Delsarte–Yudin bounds for 80 axes on ℝP⁴ with the Gaussian core exp(−4r²)

N = 80 undirected axes in ℝ⁵ act as classical particles. Two at an angle θ have the distance r = sin θ. The energy E sums exp(−4r²) over all 3160 pairs, and E₀ is its minimum.

Bounds are rounded outwards (lower ones down, upper ones up). Gaps come from the printed bounds, and shares of the gap are rounded so that they add up.

With t = cos²θ, a pair has f(t) = exp(4t − 4). The zonal polynomials of ℝP⁴ are P₁ = (5t − 1)/4, P₂ = (21t² − 14t + 1)/8, P₃ = (429t³ − 495t² + 135t − 5)/64, P₄ = (2431t⁴ − 4004t³ + 2002t² − 308t + 7)/128, P₅ = (29393t⁵ − 62985t⁴ + 46410t³ − 13650t² + 1365t − 21)/512, … By the addition theorem, each structure factor S_k = 1 + (1/40) Σ_pairs P_k(t) is a sum of squares. For h = Σ c_k P_k,
E = 3200 c₀ − 40 h(1) + Σ_pairs (f − h) + 40 Σ_(k≥1) c_k S_k,
so E₀ ≥ 3200 c₀ − 40 h(1) if h ≤ f and c₁, c₂, … ≥ 0.

Where should h touch f? The uniform moments are ⟨t^j⟩ = 1/5, 3/35, 1/21, 1/33, 3/143, … If S₁ to S_m vanished, a particle's 79 partners would have Σ t^j = 80⟨t^j⟩ − 1 = 15, 41/7, 59/21, 47/33, 97/143, … up to j = m. Rule m, the Gauss or Radau quadrature for these sums, puts w partners at each root t of a polynomial. As f's derivatives are nonnegative, its Hermite interpolant there is an h ≤ f. Each has c_k ≥ 0, and proves E₀ ≥ 40 Σ w f. The last column is the rule's own 1 + Σ w P_(m+1)(t), which no real configuration can make negative. All entries are calculated from the unrounded t and w.
m | polynomial | t (w) | f(t) | lower bound | S_(m+1)
1 | 79t − 15 | 0.190 (79) | 0.03914 | 123.6 | −7.9
2 | t(105t − 41) | 0 (40.59), 0.390 (38.41) | 0.01832, 0.08733 | 163.9 | −3.5
3 | 273t² − 154t + 9 | 0.066 (56.37), 0.498 (22.63) | 0.02387, 0.1342 | 175.29 | −0.62
4 | t(297t² − 186t + 17) | 0 (17.21), 1/9 (41.66), 17/33 (20.13) | 0.01832, 0.02857, 0.1438 | 176.003 | 3.0
At m = 5, 429t³ + 429t² − 369t + 23 has a root outside (0, 1). Rule 4 has S₆ = 1.1, S₇ = −0.96, S₈ = 2.4, S₉ = 0.52, S₁₀ = 1.6.

For an explicit h of degree 4, round the nodes to 0, 0.1, 0.1, 0.5, 0.5 (doubled where h is tangent). Calculated unrounded and shown to 6 decimals, f's divided differences are
order 0: 0.018316, 0.027324, 0.027324, 0.135335, 0.135335
order 1: 0.090081, 0.109295, 0.270029, 0.541341
order 2: 0.192141, 0.401835, 0.678281
order 3: 0.419389, 0.691114
order 4: 0.54345
h = 0.018316 + 0.090081t + 0.192141t(t − 0.1) + 0.419389t(t − 0.1)² + 0.54345t(t − 0.1)²(t − 0.5)
= 0.018316 + 0.072343t + 0.168042t² + 0.038974t³ + 0.54345t⁴
= 0.065512 + 0.303549 P₁ + 0.304101 P₂ + 0.139348 P₃ + 0.028614 P₄.
Here f − h = t(t − 0.1)²(t − 0.5)² f⁽⁵⁾(ξ)/120 ≥ 0, h(1) = 0.8411 and E₀ ≥ 175.99.

Rule 4 violates S₇ ≥ 0. Linear programs go further, with h ≤ f proved in interval arithmetic.
degree | k > 4 held at S_k ≈ 0 | nearest shells t (w) with w ≥ 0.01, uncertified | lower bound | next S_k ≤ −0.002 (k ≤ 18) | seconds
7 | 7 | 0.026 (30.81), 0.14 (28.5), 0.518 (19.69) | 176.033 | – | 0.03

The best of 1000 numerical descents has, numerically, 4 kinds of site (40 + 20 + 10 + 10), with t from 0 to 0.596. Its verified energy gives 176.033 ≤ E₀ ≤ 176.317. Random positions average 210.95, so the correlation energy (the amount that the upper bound saves) is 34.63. Relative to the correlation energy, the gap is 152% at degree 1, 36% at 2, 3.0% at 3, 0.91% at 4 and 0.82% at 7.

Of the remaining gap of 0.284, Σ (f − h) supplies 23.6% (all shares are uncertified, and from unrounded values). Here the trial's pairs are assigned to the relaxed optimum's nearest shell in t:
r | partners, relaxed | partners, trial | share of gap
0.695 | 19.7 | 20 | 19.4%
0.927 | 28.5 | 28 | 3.3%
0.987 | 30.8 | 31 | 0.9%
The S_k supply 76.4%. Forbidding P_k at degree 7 adds the last column to the relative gap. A 0 means zero within the solvers' tolerance.
k | c_k | relaxed S_k | trial S_k | share of gap | loss
1 | 0.306 | 0 | 0 | 0% | 312%
2 | 0.309 | 0 | 0.00026 | 1.1% | 134%
3 | 0.145 | 0 | 0.00068 | 1.4% | 32%
4 | 0.0319 | 0 | 0.16 | 70.7% | 1.0%
5 | 0 | 3.1 | 2.9 | 0% | 0
6 | 0 | 0.66 | 0.54 | 0% | 0
7 | 0.000905 | 0 | 0.25 | 3.2% | 0.086%

No slack term can exceed the gap, so a ground state has S₁ ≤ 0.284/(40c₁) ≤ 0.024.